Raising a lower bound a few Pauli strings at a time: one C–S σ bond of dimethyl disulfide with its C4–H10 bond stretched to 1.85 Å

Dimethyl disulfide (C₂H₆S₂, SMILES CSSC, with its heavy atoms numbered from the left), with its C4–H10 bond stretched from 1.09 to 1.85 Å. Bond lengths in Å: S3–C4 1.83. We keep 2 electrons in 2 localized RHF/cc-pVDZ orbitals, and freeze the other 48. Filled in the mean field: 1 = σ(S3–C4). Empty: 2 = σ*(S3–C4).

Let a_p and b_p remove an up and a down electron from orbital p, and E_pq = a_p†a_q + b_p†b_q. Then H = Σ h_pq E_pq + ½ Σ (pq|rs) (E_pq E_rs − δ_qr E_ps) is defined by these rounded integrals, with h_pq = h_qp and (pq|rs) = (qp|rs) = (rs|pq). Any others are set to zero. That can drop small repulsion integrals, apart from their mean field, which we add to h. With that and the rounding, this H is only a model of the active space. Energies are in millihartree.
h11 = −1333, h22 = −594, h12 = 36
(11|11) = 618, (11|22) = 519, (22|22) = 491
(12|12) = 126
(11|12) = −36, (22|12) = −42

Number the spin orbitals so that c_p = a_p and c_(p+2) = b_p. The Jordan–Wigner transformation gives each a qubit, with c_j = Z_1⋯Z_(j−1)(X_j + iY_j)/2, so that its occupation is (1 − Z_j)/2. Then H is the average of this sum and its image under the exchange of up and down, j ↔ j + 2:
−1193.75 + 568 Z1 − 107.5 Z2 − 3 Y1Y2 − 3 X1X2 + 196.5 Z1Z2 + 154.5 Z1Z3 + 259.5 Z1Z4 + 122.75 Z2Z4 + 18 Y1Y2Z3 + 18 X1X2Z3 + 21 Y1Y2Z4 + 21 X1X2Z4 + 31.5 Y1Y2Y3Y4 + 63 Y1Y2X3X4 + 31.5 X1X2X3X4

E₀ is the lowest energy of this finite-basis H for N↑ = 1 up and N↓ = 1 down electrons. ⟨H⟩ is linear in the moments, the expectation values of Pauli strings. As H is real, we can take the state to be real. Then strings with an odd number of Y's have moment zero, and so do those that change N↑ by an odd number. We also average the state over the exchange, so that images have the same moment. Minimizing ⟨H⟩ over all values of the moments that meet a chosen set of necessary conditions is a semidefinite program, and gives a lower bound (the moment or sum-of-squares hierarchy, or bootstrap).

The conditions that we impose are:
- Box bounds: every moment is within ±1.
- The square O†O has ⟨O†O⟩ ≥ 0 for every real combination O of the operators in a chosen basis, so that their moment matrix ⟨A†B⟩ is positive semidefinite. The basis can hold 1 and any string that is quadratic in the fermions: a single Z, or X or Y on each of two qubits with Z's between them, times i if it has one Y. The matrix has two blocks: mixed, for those that change N↑ by one, and same-spin, for the others. A moment enters the program when it first appears in H or in a condition, so a larger basis can bring new unknowns. So we test a candidate on the known part of its matrix, leaving out the operators whose products with it are new moments.
- Sum rules: ⟨(2N↑ − 2)P⟩ = ⟨(2N↓ − 2)P⟩ = 0 for every operator P that the basis can hold, where 2N↑ = 2 − Z1 − Z2 and 2N↓ = 2 − Z3 − Z4.

This H is small enough to diagonalize, so we do that first. To make a trial state, we take the main kets of the exact lowest state, and optimize and round their amplitudes. This trial state, which we don't normalize, gives an upper bound. Its kets give the qubits in order, with Z = 1 on 0 and Z = −1 on 1.
ψ = 100|1010⟩ − 9|0101⟩
Its energy is U ≈ −2059.643, and its correlation energy, counted from its first ket, is 11.6. By the gap we mean U minus the lower bound, and by a gain or loss a rise or fall of the lower bound. We also use E₀ to judge our progress and decide when to stop.

We start with these operators in the basis:
Block same-spin: 1
The bound is then −2221.5.

At each step we look for single operators or small groups that would rule out the current minimizer, and shortlist them, mainly by cheap estimates that use ψ. We try each candidate by solving again, and keep the one that raises the bound most per operator. Those that we show or work through are picked afterwards: the winner, and a sample that favours large gains and violations. Choices are made before rounding, and ties or very near ties are broken arbitrarily. Gains, losses and computed bounds follow from the rounded gaps, so a very small gain or loss shows as zero. Moments, matrix entries, weights and other diagnostics are each rounded from unrounded values, so they can disagree in the last digits, or show as zero when small. Numbers are computed in floating point unless they are called proved. Proved bounds are rounded outwards, and the windows between them come from the printed numbers, as do percentages. By the minimizer we mean the optimal moments, taken near their analytic centre if they aren't unique.

The dual solution is a certificate: it writes ⟨H⟩ as the bound plus nonnegative terms, such as weighted squares. A term's slack is its value in ψ, so the slacks add up to the gap and show where the bound, or ψ, falls short. In a tight certificate, an operator's square can therefore have a large weight only if the operator nearly annihilates ψ. A certificate's split into squares isn't unique, so squares that we quote in different places can come from different splits.

Step 1. The gap is 161.9. We try 23 candidates, and show 12.
Terms with most slack, taking at most one from each block: 63(1 + ⟨Y1Y2X3X4⟩) has 52; 32(1 + ⟨Y1Y2Y3Y4⟩) has 26.
(a) The minimizer has ⟨Z1Z4⟩ = 1 (−1.00 in ψ), ⟨Z1⟩ = −1 and ⟨Z2⟩ = 1. For O = Z1 − Z4 + 1,
⟨O†O⟩ = 3 − 2⟨Z1Z4⟩ + 2⟨Z1⟩ − 2⟨Z2⟩ = 3.00 − 2.00 − 2.00 − 2.00 = −3.00, against 1.1 in ψ.
Adding Z1 and Z4 would constrain ⟨Z1Z4⟩, ⟨Z1⟩ and ⟨Z2⟩, whose box-bound terms have slack 12 + 5 + 5 = 22. They gain 35.5, though neither helps alone.
(b) The minimizer has ⟨X1X2⟩ = 1 (0.00 in ψ; coefficient −3 in ⟨H⟩, counting every term with this moment) and ⟨X1X2Z4⟩ = −1 (0.00 in ψ; coefficient 21 in ⟨H⟩). For O = Z2 − 0.8 Z3 + 0.8 X3X4 − 1,
⟨O†O⟩ = 3.28 − 1.6⟨Z1Z4⟩ + 1.6⟨X1X2Z4⟩ − 2⟨Z2⟩ + 1.6⟨Z1⟩ − 1.6⟨X1X2⟩ = 3.28 − 1.60 − 1.60 − 2.00 − 1.60 − 1.60 = −5.12, against 1.3 in ψ.
Adding Z2, Z3 and X3X4 would constrain ⟨Z1Z4⟩, ⟨Z1⟩, ⟨Z2⟩, ⟨X1X2⟩ and ⟨X1X2Z4⟩, whose box-bound terms have slack 12 + 5 + 5 + 3 + 2 = 27. They gain 44.5, though none of them helps alone.
Gains from other candidates: Z1, Y1Y2 and X3X4 → 9.0; Z1, Y1Y2 and Z4 → 44.5; Z1, X1X2 and Y3Y4 → 9.0; Z1, Z2 and Z4 → 35.5; Z1, Z3 and X3X4 → 44.5; Z1, Y3Y4 and Z4 → 44.5; Z2 and Z3 → 35.5; Z2, Z3 and Y3Y4 → 44.5; Z2, Y3Y4 and Z4 → 44.5; iY1Z2Z3X4, X1Z2Z3X4 and iX1Z2Z3Y4 → 35.5.
We keep Z1 and Z4. To see why Z1 and the constant go together, note that Z1|1010⟩ = −|1010⟩. So this ket of ψ is annihilated by Z1 + 1. Its square averages to 0.032 in ψ, against 1.0 for Z1 alone. The new certificate has Z1 in the square of Z1 − 0.65 Z4 + 1.65, with weight 76.

Step 2. The gap is 126.4. We try 23 candidates, and show 11.
(a) The minimizer has ⟨Y1Y2⟩ = 1 (0.00 in ψ; coefficient −3 in ⟨H⟩), ⟨Y1Y2Z4⟩ = −1 (0.00 in ψ; coefficient 21 in ⟨H⟩) and ⟨Z2⟩ = 1. For O = Y1Y2 + Z4 − 1,
⟨O†O⟩ = 3 + 2⟨Y1Y2Z4⟩ − 2⟨Y1Y2⟩ − 2⟨Z2⟩ = 3.00 − 2.00 − 2.00 − 2.00 = −3.00, against 1.0 in ψ.
Adding Y1Y2 would constrain ⟨Y1Y2⟩ and ⟨Y1Y2Z4⟩, whose box-bound terms have slack 3 + 1 = 4. It gains 9.0.
(b) The minimizer has ⟨X1X2⟩ = 1 (0.00 in ψ; coefficient −3 in ⟨H⟩) and ⟨X1X2Z4⟩ = −1 (0.00 in ψ; coefficient 21 in ⟨H⟩). For O = X1X2 + Z4 − 1,
⟨O†O⟩ = 3 + 2⟨X1X2Z4⟩ − 2⟨X1X2⟩ − 2⟨Z2⟩ = 3.00 − 2.00 − 2.00 − 2.00 = −3.00, against 1.0 in ψ.
Adding X1X2 would constrain ⟨X1X2⟩ and ⟨X1X2Z4⟩, whose box-bound terms have slack 3 + 1 = 4. It gains 9.0.
Gains from other candidates: Y1Y2, iX1Y2 and Z3 → 9.0; Y1Y2 and X3X4 → 12.0; X1X2 and Y3Y4 → 12.0; X1X2, Y3Y4 and X3X4 → 12.0; iY3X4 → 6.0; iY3X4, Y3Y4 and X3X4 → 12.0; Y3Y4 → 9.0; X3X4 → 9.0; X1Z2X3, iY2X3 and Y2Z3Y4 → 6.0.
We keep Y1Y2.

Step 3. The gap is 117.4. We try 22 candidates, and show 10.
(a) The minimizer has ⟨X1X2Z4⟩ = −1 (0.00 in ψ; coefficient 21 in ⟨H⟩), ⟨Z2⟩ = 1.00 and ⟨X1X2⟩ = 0.01. For O = Z4 + 0.7 X1X2 − 0.7,
⟨O†O⟩ = 1.98 + 1.4⟨X1X2Z4⟩ − 1.4⟨Z2⟩ − 0.98⟨X1X2⟩ = 1.98 − 1.40 − 1.40 − 0.01 = −0.83, against 0.60 in ψ.
Adding X1X2 would constrain ⟨X1X2Z4⟩, whose box-bound term has slack 2. It gains 3.0. The new minimizer satisfies this square mainly by moving ⟨X1X2Z4⟩ from −1 to −0.02.
(b) The minimizer has ⟨Y1Y2X3X4⟩ = −1 (−0.18 in ψ; coefficient 63 in ⟨H⟩) and ⟨Z1⟩ = −1.00. For O = X3X4 + 0.6 Y1Y2 + 0.6 Z2 − 0.6 iY3X4,
⟨O†O⟩ = 2.08 + 1.2⟨Y1Y2X3X4⟩ + 1.2⟨X1X2Z4⟩ + 1.2⟨Z1⟩ = 2.08 − 1.20 − 1.20 − 1.20 = −1.52, against 0.69 in ψ.
Adding Z2, iY3X4 and X3X4 would constrain ⟨Y1Y2X3X4⟩, ⟨X1X2Z3⟩ and ⟨X1X2Z4⟩, whose box-bound terms have slack 52 + 2 + 2 = 56. They gain 62.8, and separately they gain 0.0, 0.0 and 3.0.
Gains from other candidates: Z2, X3X4 and iX3Y4 → 62.8; Y3Y4 and iX3Y4 → 30.7; X3X4 → 3.0; iY1Z2X3, Y1Z2Y3 and X2Z3X4 → 59.5; iY1Z2X3, Y1Z2Y3 and iX2Z3Y4 → 30.5; Y1Z2Y3, iX1Z2Y3 and X2Z3X4 → 59.5; Y1Z2Y3, X2Z3X4 and iX2Z3Y4 → 59.5; iY1Z2Z3X4, X2X3 and iX2Y3 → 59.5.
We keep Z2, iY3X4 and X3X4. Note that Z2|1010⟩ = |1010⟩. So this ket of ψ is annihilated by Z2 − 1. Its square averages to 0.032 in ψ, against 1.0 for Z2 alone. The new certificate has Z2 in the square of Z4 + 0.99 Z2 + 0.17 X3X4 − 1.98 + …, with weight 8.9.

Step 4. The gap is 54.6. We try 22 candidates, and show 11.
Terms with most slack: 32(1 + ⟨Y1Y2Y3Y4⟩) has 26; 32(1 + ⟨X1X2X3X4⟩) has 26.
(a) The minimizer has ⟨Y1Y2Y3Y4⟩ = −1 (−0.18 in ψ; coefficient 31.5 in ⟨H⟩) and ⟨Z2⟩ = 0.99. For O = iX2Z3Y4 + 0.7 iY1Z2X3 + 0.7 X2Z3X4,
⟨O†O⟩ = 1.98 + 1.4⟨Y1Y2Y3Y4⟩ − 1.4⟨Z2⟩ = 1.98 − 1.40 − 1.39 = −0.81, against 0.35 in ψ.
Adding iY1Z2X3, X2Z3X4 and iX2Z3Y4 would constrain ⟨Y1Y2Y3Y4⟩, whose box-bound term has slack 26. They gain 27.4.
(b) The minimizer has ⟨X1X2X3X4⟩ = −1 (−0.18 in ψ; coefficient 31.5 in ⟨H⟩) and ⟨Z1⟩ = −0.99. For O = X3X4 + 0.7 X1X2 − 0.7 iY3X4,
⟨O†O⟩ = 1.98 + 1.4⟨X1X2X3X4⟩ + 1.4⟨Z1⟩ = 1.98 − 1.40 − 1.39 = −0.81, against 0.35 in ψ.
Adding X1X2 would constrain ⟨X1X2X3X4⟩, whose box-bound term has slack 26. It gains 27.4.
Gains from other candidates: X1X2 and Y3Y4 → 53.3; Y3Y4 → 27.4; iY1Z2X3, X1Z2X3 and iX2Z3Y4 → 27.4; iY1Z2Z3X4, X1Z2Z3X4 and Y2Y3 → 27.4; Y1Z2Z3Y4, iX1Z2Z3Y4 and X2X3 → 27.4; Y1Z2Z3Y4, iY2X3 and X2X3 → 27.4; iX1Z2Y3, iY2Z3X4 and X2Z3X4 → 27.4; X1Z2Z3X4, iX1Z2Z3Y4 and Y2Y3 → 27.4; X1Z2Z3X4, Y2Y3 and iX2Y3 → 27.4.
We keep X1X2. Note that X1X2|1010⟩ = Y1Y2|1010⟩. So this ket of ψ is annihilated by X1X2 − Y1Y2. Its square averages to 0 in ψ, against 1.0 for X1X2 alone. The new certificate has X1X2 in the square of X1X2 − 0.99 Y1Y2 + 0.04 X3X4 − 0.04 iY3X4 + …, with weight 428, and its cross terms with X1X2 supply all of the coefficient 31.5 of ⟨X1X2X3X4⟩ in ⟨H⟩.

Step 5. The gap is 27.19. We try 9 candidates, and show 6.
Terms with most slack: 32(1 + ⟨Y1Y2Y3Y4⟩) has 26.
(a) The minimizer has ⟨Y1Y2Y3Y4⟩ = −1 (−0.18 in ψ; coefficient 31.5 in ⟨H⟩) and ⟨Z2⟩ = 0.99. For O = X2X3 − 0.7 Y1Z2Z3Y4 + 0.7 iY2X3,
⟨O†O⟩ = 1.98 + 1.4⟨Y1Y2Y3Y4⟩ − 1.4⟨Z2⟩ = 1.98 − 1.40 − 1.39 = −0.81, against 0.35 in ψ.
Adding Y1Z2Z3Y4, iY2X3 and X2X3 would constrain ⟨Y1Y2Y3Y4⟩, whose box-bound term has slack 25.9. They gain 25.86.
(b) For O = Y3Y4 + 0.7 Y1Y2 − 0.7 iY3X4,
⟨O†O⟩ = 1.98 + 1.4⟨Y1Y2Y3Y4⟩ − 1.4⟨Z2⟩ = 1.98 − 1.40 − 1.39 = −0.81, against 0.35 in ψ.
Adding Y3Y4 would constrain ⟨Y1Y2Y3Y4⟩, whose box-bound term has slack 25.9. It gains 25.86.
Gains from other candidates: iY1Z2X3, Y1Z2Y3 and iX2Z3Y4 → 25.86; iY1Z2X3, X1Z2X3 and iX2Z3Y4 → 25.86; iY1Z2Z3X4, Y1Z2Z3Y4 and X2X3 → 25.86; Y1Z2Z3Y4, X2X3 and iX2Y3 → 25.86.
We keep Y3Y4. Note that Y3Y4|1010⟩ = X3X4|1010⟩. So this ket of ψ is annihilated by Y3Y4 − X3X4. Its square averages to 0 in ψ, against 1.0 for Y3Y4 alone. The new certificate has Y3Y4 in the square of Y3Y4 − 0.68 X3X4 − 0.32 iY3X4 + 0.03 Y1Y2 + …, with weight 477, and its cross terms with Y3Y4 supply all of the coefficient 31.5 of ⟨Y1Y2Y3Y4⟩ in ⟨H⟩.

Step 6. The gap is 1.334.
Terms with most slack: the square of Z4 + Z2 − 0.34 iY3X4 − 1.96 + … with weight 8.9 has 1.13.
We find no single operator or small group that rules out the minimizer.
A larger group can help where its members can't. So when progress is slow, we may also add many of a block's operators at once, and repeatedly drop those that the certificate needs least. Of the groups along the way that are small enough for one step (never over 14) and keep over 15% of the gain that the pruning starts with, we take the one that gains most per operator. Blocks that lack fewer than four operators are left out. A dash means that the operators added gain too little to be worth pruning, or that pruning left no such group.
block | missing operators | gain from all | group left by pruning | its gain | per operator
same-spin | 4 | 0.000 | – | – | –
mixed | 16 | 1.325 | iX1Z2Y3, iY2Z3X4, Y2Z3Y4, iX2Y3, X2Z3X4 | 1.325 | 0.265
We keep iX1Z2Y3, iY2Z3X4, Y2Z3Y4, iX2Y3 and X2Z3X4.

With 13 operators added, the bound is −2059.652 and the gap is 0.009. We stop here, because little is left to gain in this way.

Putting every allowed operator into the basis would leave a gap of 0.009.

To see which of the first 5 choices still matter, we take each out of the final basis in turn:
operators | gain when added | loss if removed now
Z1, Z4 | 35.5 | 0.001
Y1Y2 | 9.0 | 26.43
Z2, iY3X4, X3X4 | 62.8 | 83.6
X1X2 | 27.4 | 0.000
Y3Y4 | 25.86 | 26.43

For a proof in whole numbers, we take the conditions that we chose, and leave out operators or split blocks wherever that loses little. We then search for whole numbers near their sum-of-squares certificate for 100⟨H⟩, by lattice reduction and simulated annealing, having found nothing good enough for 40⟨H⟩. Each Gram matrix W below is given by its lower triangle. It is positive semidefinite, since in Gaussian elimination every pivot is positive, and so Σ W_AB ⟨A†B⟩ ≥ 0.

X3X4: 52523
Y3Y4: −35310 43912
iY3X4: −16918 −8476 24980
Y1Y2: 3150 1575 −4648 865
Z4: −94 −207 300 −56 260
Z2: 150 206 −354 66 −248 237
Pivots: 52523, 20174, 0.13, 0.14, 136, 0.08

iY2Z3X4: 8510
Y2Z3Y4: −4292 2414
X2Z3X4: 4089 −1811 2218
iX1Z2Y3: 1575 −803 748 292
Pivots: 8510, 249, 0.03, 0.09

Sum rules: (2N↑ − 2)(−22964 + 133169 Z1 + 300 iY1X2 − 15942 Z3 − 1800 Y3Y4 − 1800 X3X4 − 9553 Z4)
Subtract the averages of all these from 100⟨H⟩. For example, these coefficients of 100⟨H⟩ split as follows:
⟨Y1Y2⟩: −300 = −600 (same-spin) + 300 (sum rules)
⟨X1X2⟩: −300 = −300 (sum rules)
⟨Y1Y2Z3⟩: 1800 = 1800 (sum rules)
⟨X1X2Z3⟩: 1800 = 1800 (sum rules)
⟨Y1Y2Y3Y4⟩: 3150 = 3150 (same-spin)
⟨Y1Y2X3X4⟩: 6300 = 6300 (same-spin)
⟨Y1Y2Z4⟩: 2100 = 300 (same-spin) + 1800 (sum rules)
⟨X1X2X3X4⟩: 3150 = 3150 (mixed)
⟨X1X2Z4⟩: 2100 = 300 (same-spin) + 1800 (sum rules)
The remainder is −122417 + 82199⟨Z1Z2⟩ − 492⟨Z1Z3⟩ + 455⟨Z1Z4⟩ − 404⟨Z2Z4⟩, which by the box bounds is at least −205967.
So E₀ ≥ −205967/100. The computed bound was −2059.652, so this shorter proof gives up 0.018.

With the trial state, we have proved −2059.670 ≤ E₀ ≤ −2059.642, a window of 0.028, or 0.24% of ψ's correlation energy. Our earlier diagonalization gave E₀ ≈ −2059.652, so the lower bound is off by 0.018 and the upper by 0.010.